The order of the levels of a harmonic trap with a Gaussian plug

In the continuum in three dimensions, H = −½∇² + V(r) (ħ = 1, unit mass), with V(r) = r²/2 + e^(−2r²). A level's label starts with its number of radial nodes plus one. In what order do the lowest levels come, and how short a proof does each step have?

Bounds are rounded outwards (lower ones down, upper ones up), and each staircase's heights away from the curve that it bounds, sometimes with an extra margin. Gaps between levels come from the printed numbers.

At a fixed energy ε, the reduced radial function obeys w″ = Qw, with Q = ℓ(ℓ + 1)/r² + 2(V − ε). By Sturm's theorem its zeros count the sector's levels below ε, and raising Q can only remove zeros. So a staircase above Q can prove that one level is below ε, and a staircase below Q that the next is above. The table lists consecutive levels from a validated integration, with the running number of states, not counting spin. It then gives the uncertified kinetic energy, the gap to the next level, between the middles of their intervals and relative to the lower one's kinetic energy, a separating ε, and the fewest steps found for the two staircases, with at most 60 each and round radii.

level | E between | states | ⟨T⟩ | gap | ε | steps
1s | 1.6756 and 1.6757 | 1 | 0.671 | 132% | 2.1 | 5 + 3
1p | 2.560 and 2.561 | 4 | 1.20 | 80% | 3 | 9 + 3
1d | 3.520 and 3.521 | 9 | 1.73 | 7.4% | 3.58 | 50 + 33
2s | 3.648 and 3.649 | 10 | 1.70 | 50% | 4.1 | 7 + 4
1f | 4.5069 and 4.5070 | 17 | 2.24 | 3.1% | – | none found
2p | 4.5756 and 4.5757 | 20 | 2.21 | 42% | 5.2 | 11 + 6
1g | 5.5023 and 5.5024 | 29 | 2.75 | 1.2% | – | none found
2d | 5.5345 and 5.5346 | 34 | 2.72 | 3.2% | – | none found
3s | 5.6226 and 5.6227 | 35 | 2.72 | – | – | –

Three of these pairs of staircases are written out below. On a step of height ±k², let a be k times its length. Then y = w′/w becomes k(y + k tanh a)/(k + y tanh a) for +k², and k(y − k tan a)/(k + y tan a) for −k². w starts at zero, and the last step adds a zero if it's entered with y < −k. A wall is an infinitely high step, which starts w at zero or ends the count. Each row gives the radius where a step ends, its height (proved in interval arithmetic), a, the new y and the zeros so far. The proof itself uses unrounded a and y.

For 1p < 3, Q = 2/r² − 6 + r² + 2e^(−2r²), and a staircase above Q must give at least one zero:
r | height | a | y | zeros
0.36 | wall | – | ∞ | 0
0.67 | 11.11 | 1.033 | 4.300 | 0
0.95 | −0.28 | 0.1482 | 1.907 | 0
1.65 | −2.53 | 1.113 | −0.3854 | 0
1.9 | −1.83 | 0.3382 | −0.9570 | 0
2.2 | −0.74 | 0.2581 | −1.676 | 0
2.6 | 1.06 | 0.4118 | −3.493 | 0
3.6 | 7.12 | 2.668 | 2.867 | 1
∞ | wall | – | – | 1

For 1d > 3, Q = 6/r² − 6 + r² + 2e^(−2r²), and a staircase below Q must give no zeros:
r | height | a | y | zeros
0.9 | 2.61 | 1.454 | 1.802 | 0
2.45 | −1.09 | 1.618 | −0.6729 | 0
∞ | 1 | – | k ≈ 1.000 | 0

For 2s < 4.1, Q = −8.2 + r² + 2e^(−2r²), and a staircase above Q must give at least two zeros:
r | height | a | y | zeros
1.4 | −6.19 | 3.483 | 6.998 | 1
1.95 | −4.39 | 1.152 | 0.2687 | 1
2.25 | −3.13 | 0.5308 | −0.7067 | 1
2.55 | −1.69 | 0.3900 | −1.598 | 1
2.95 | 0.51 | 0.2857 | −3.707 | 1
3.9 | 7.02 | 2.517 | 2.865 | 2
∞ | wall | – | – | 2

For 1f > 4.1, Q = 12/r² − 8.2 + r² + 2e^(−2r²), and a staircase below Q must give no zeros:
r | height | a | y | zeros
1.1 | 3.1 | 1.937 | 1.835 | 0
2.45 | −1.28 | 1.527 | −0.6313 | 0
2.95 | −0.2 | 0.2236 | −1.080 | 0
∞ | 1.88 | – | k ≈ 1.371 | 0

For 2p < 5.2, Q = 2/r² − 10.4 + r² + 2e^(−2r²), and a staircase above Q must give at least two zeros:
r | height | a | y | zeros
0.265 | wall | – | ∞ | 0
0.49 | 19.89 | 1.003 | 5.845 | 0
0.71 | −0.59 | 0.1690 | 2.486 | 0
0.95 | −5.19 | 0.5468 | 0.6607 | 0
1.6 | −6.95 | 1.714 | −25.56 | 0
2.3 | −4.73 | 1.522 | 0.2916 | 1
2.55 | −3.58 | 0.4730 | −0.6273 | 1
2.85 | −2.03 | 0.4274 | −1.596 | 1
3.2 | 0.04 | 0.07000 | −3.579 | 1
4.1 | 6.53 | 2.300 | 2.883 | 2
∞ | wall | – | – | 2

For 1g > 5.2, Q = 20/r² − 10.4 + r² + 2e^(−2r²), and a staircase below Q must give no zeros:
r | height | a | y | zeros
1.25 | 4.05 | 2.516 | 2.039 | 0
1.6 | −0.02 | 0.04950 | 1.185 | 0
2.6 | −1.46 | 1.208 | −0.5578 | 0
2.95 | −0.69 | 0.2907 | −1.009 | 0
3.4 | 0.6 | 0.3486 | −1.330 | 0
∞ | 2.88 | – | k ≈ 1.697 | 0